Anticommuting sets for a compass model on a graph of six sites and eleven bonds

Each site has a spin ½ with Pauli matrices X, Y, Z, and a string is a product of these. Enclose the lowest eigenvalue E₀ of
  (a) H = −2Y₁Y₂ − 2X₁X₃ − Z₁Z₄ − 4Z₁Z₅ − X₂X₅ − 4Z₂Z₆ − Y₃Y₅ − 4X₃X₆ − 4Y₄Y₅ − 2X₄X₆ − Z₅Z₆
  (b) H = X₁X₂ + Y₁Y₃ + Y₁Y₄ + 2Z₁Z₅ + Y₂Y₅ + Z₂Z₆ + Z₃Z₅ + X₃X₆ + X₄X₅ + Z₄Z₆ + Y₅Y₆

Bounds are rounded outwards (lower ones down, upper ones up). Percentages come from the rounded numbers as printed.

(a) Giving each term its own lowest eigenvalue, E₀ ≥ −26. These terms anticommute:
  Y₁Y₂ with X₁X₃, Z₁Z₄, Z₁Z₅, X₂X₅, Z₂Z₆
  X₁X₃ with Z₁Z₄, Z₁Z₅, Y₃Y₅
  Z₁Z₄ with Y₄Y₅, X₄X₆
  Z₁Z₅ with X₂X₅, Y₃Y₅, Y₄Y₅
  X₂X₅ with Z₂Z₆, Y₃Y₅, Y₄Y₅, Z₅Z₆
  Z₂Z₆ with X₃X₆, X₄X₆
  Y₃Y₅ with X₃X₆, Z₅Z₆
  X₃X₆ with Z₅Z₆
  Y₄Y₅ with X₄X₆, Z₅Z₆
  X₄X₆ with Z₅Z₆
A sum Σ aP of mutually anticommuting strings squares to Σ a², so it is at least −√(Σ a²). Splitting the terms into such groups,
  −2Y₁Y₂ − 2X₁X₃ − 4Z₁Z₅ ≥ −√(4 + 4 + 16) = −2√6
  −Z₁Z₄ − 4Y₄Y₅ − 2X₄X₆ ≥ −√(1 + 16 + 4) = −√21
  −X₂X₅ − Y₃Y₅ − Z₅Z₆ ≥ −√(1 + 1 + 1) = −√3
  −4X₃X₆ − 4Z₂Z₆ ≥ −√(16 + 16) = −4√2
and E₀ ≥ −4√2 − √3 − 2√6 − √21 ≥ −16.8705.

Putting a = ⟨P⟩ gives Σ⟨P⟩² ≤ 1 on any such set. These inequalities can be added with weights, even where the sets overlap. The weighted sets
  7 × {Y₁Y₂, X₁X₃, Z₁Z₅}
  2 × {X₁X₃, Z₁Z₅, Y₃Y₅}
  5 × {Z₁Z₅, X₂X₅, Y₄Y₅}
  5 × {Z₁Z₄, Y₄Y₅, X₄X₆}
  1 × {Y₁Y₂, X₂X₅, Z₂Z₆}
  11 × {Z₂Z₆, X₃X₆}
  2 × {Y₃Y₅, X₃X₆, Z₅Z₆}
  3 × {Y₄Y₅, X₄X₆, Z₅Z₆}
add up to 8⟨Y₁Y₂⟩² + 9⟨X₁X₃⟩² + 5⟨Z₁Z₄⟩² + 14⟨Z₁Z₅⟩² + 6⟨X₂X₅⟩² + 12⟨Z₂Z₆⟩² + 4⟨Y₃Y₅⟩² + 13⟨X₃X₆⟩² + 13⟨Y₄Y₅⟩² + 8⟨X₄X₆⟩² + 5⟨Z₅Z₆⟩² ≤ 36. By Cauchy–Schwarz, with each squared coupling divided by its coefficient in that sum,
  ⟨H⟩² ≤ 36·(4/8 + 4/9 + 1/5 + 16/14 + 1/6 + 16/12 + 1/4 + 16/13 + 16/13 + 4/8 + 1/5) = 117917/455,
so E₀ ≥ −16.0984.

For an upper bound, take these blocks side by side (unnormalized, with Z = 1 on ↑):
  3|↑↑↑⟩ − |↑↑↓⟩ − 2|↑↓↓⟩ + 2|↓↑↑⟩ − 2|↓↑↓⟩ − 5|↓↓↓⟩ on sites 1, 4 and 5, with ⟨X₁⟩ = 36/47, ⟨Y₁⟩ = ⟨Y₅⟩ = 0, ⟨X₄⟩ = 24/47, ⟨X₅⟩ = −14/47, ⟨Z₅⟩ = −21/47, ⟨Z₁Z₄⟩ = 23/47, ⟨Z₁Z₅⟩ = 29/47, ⟨Y₄Y₅⟩ = 32/47
  2|↑↑↑⟩ + |↑↑↓⟩ + 2|↑↓↑⟩ + |↑↓↓⟩ − 3|↓↑↑⟩ − 6|↓↑↓⟩ − 3|↓↓↑⟩ − 6|↓↓↓⟩ on sites 2, 3 and 6, with ⟨X₂⟩ = ⟨Z₆⟩ = −12/25, ⟨Y₂⟩ = ⟨Y₃⟩ = 0, ⟨X₃⟩ = 1, ⟨X₆⟩ = ⟨X₃X₆⟩ = 4/5, ⟨Z₂Z₆⟩ = 3/5
A term's mean is the product of its parts' means in the blocks. This gives ⟨H⟩ = −2·(36/47) − 23/47 − 4·(29/47) − (−12/25)·(−14/47) − 4·(3/5) − 4·(4/5) − 4·(32/47) − 2·(24/47)·(4/5) − (−21/47)·(−12/25) = −3287/235 ≤ −13.9872.

Hence −16.0984 ≤ E₀ ≤ −13.9872, a gap of 15% of the trial energy's depth below the spectrum's mean (at 0). Numerically (uncertified) E₀ ≈ −15.0666, so the upper bound has 51% of the slack. In the numerical ground state the sets have Σ⟨P⟩² ≈ 0.87, 0.78, 0.95, 0.88, 0.63, 0.97, 0.82, 0.86. Equality in the bound would need, among other things, ⟨Z₂Z₆⟩ ≈ 0.75, ⟨Y₁Y₂⟩ ≈ 0.56 and ⟨Y₃Y₅⟩ ≈ 0.56, where that state has 0.63, 0.39 and 0.24.

(b) Term by term, E₀ ≥ −12. These terms anticommute:
  X₁X₂ with Y₁Y₃, Y₁Y₄, Z₁Z₅, Y₂Y₅, Z₂Z₆
  Y₁Y₃ with Z₁Z₅, Z₃Z₅, X₃X₆
  Y₁Y₄ with Z₁Z₅, X₄X₅, Z₄Z₆
  Z₁Z₅ with Y₂Y₅, X₄X₅, Y₅Y₆
  Y₂Y₅ with Z₂Z₆, Z₃Z₅, X₄X₅
  Z₂Z₆ with X₃X₆, Y₅Y₆
  Z₃Z₅ with X₃X₆, X₄X₅, Y₅Y₆
  X₃X₆ with Z₄Z₆, Y₅Y₆
  X₄X₅ with Z₄Z₆, Y₅Y₆
  Z₄Z₆ with Y₅Y₆
Grouping the terms,
  X₁X₂ + Y₁Y₃ + 2Z₁Z₅ ≥ −√(1 + 1 + 4) = −√6
  Y₁Y₄ + X₄X₅ + Z₄Z₆ ≥ −√(1 + 1 + 1) = −√3
  Z₃Z₅ + Y₂Y₅ ≥ −√(1 + 1) = −√2
  X₃X₆ + Z₂Z₆ + Y₅Y₆ ≥ −√(1 + 1 + 1) = −√3
and E₀ ≥ −√2 − 2√3 − √6 ≥ −7.3279.

The weighted sets
  3 × {X₁X₂, Y₁Y₃, Z₁Z₅}
  1 × {X₁X₂, Y₁Y₄, Z₁Z₅}
  4 × {Y₁Y₄, Z₁Z₅, X₄X₅}
  2 × {Y₂Y₅, Z₃Z₅, X₄X₅}
  2 × {Y₁Y₃, Z₃Z₅, X₃X₆}
  3 × {X₁X₂, Y₂Y₅, Z₂Z₆}
  4 × {X₃X₆, Z₄Z₆, Y₅Y₆}
  1 × {Z₂Z₆, X₃X₆, Y₅Y₆}
add up to 7⟨X₁X₂⟩² + 5⟨Y₁Y₃⟩² + 5⟨Y₁Y₄⟩² + 8⟨Z₁Z₅⟩² + 5⟨Y₂Y₅⟩² + 4⟨Z₂Z₆⟩² + 4⟨Z₃Z₅⟩² + 7⟨X₃X₆⟩² + 6⟨X₄X₅⟩² + 4⟨Z₄Z₆⟩² + 5⟨Y₅Y₆⟩² ≤ 20. By Cauchy–Schwarz,
  ⟨H⟩² ≤ 20·(1/7 + 1/5 + 1/5 + 4/8 + 1/5 + 1/4 + 1/4 + 1/7 + 1/6 + 1/4 + 1/5) = 1051/21,
so E₀ ≥ −7.0745.

For an upper bound, start from the uniform mixture with Z₁Z₅ = Z₃Z₅ = Z₂Z₆ = Z₄Z₆ = −1. With c = cos θ and s = sin θ, U = exp(iθG/2) has U†PU = cP + i·sPG if P anticommutes with G. Apply U in turn for
  G = Y₁X₄Z₆, c₁ = 24/25, s₁ = 7/25
  G = Y₁X₃Z₅, c₂ = 24/25, s₂ = 7/25
  G = Z₂X₃Y₆, c₃ = 24/25, s₃ = −7/25
  G = Y₁X₂Z₅, c₄ = 24/25, s₄ = −7/25
Only products of the fixed strings have nonzero means in the starting state, so ⟨X₁X₂⟩ = c₁c₂s₄ = −4032/15625, ⟨Y₁Y₃⟩ = −s₂c₃ = −168/625, ⟨Y₁Y₄⟩ = −s₁ = −7/25, ⟨Z₁Z₅⟩ = −c₁c₂c₄ = −13824/15625, ⟨Y₂Y₅⟩ = ⟨X₄X₅⟩ = ⟨Y₅Y₆⟩ = 0, ⟨Z₂Z₆⟩ = −c₃c₄ = −576/625, ⟨Z₃Z₅⟩ = −c₂c₃ = −576/625, ⟨X₃X₆⟩ = s₃ = −7/25, ⟨Z₄Z₆⟩ = −c₁c₃ = −576/625. This gives ⟨H⟩ = −4032/15625 − 168/625 − 7/25 + 2·(−13824/15625) − 576/625 − 576/625 − 7/25 − 576/625 ≤ −5.6211.

Hence −7.0745 ≤ E₀ ≤ −5.6211, a gap of 26% of the trial energy's depth below the spectrum's mean (at 0). Numerically E₀ ≈ −6.1570, so the lower bound has 63% of the slack.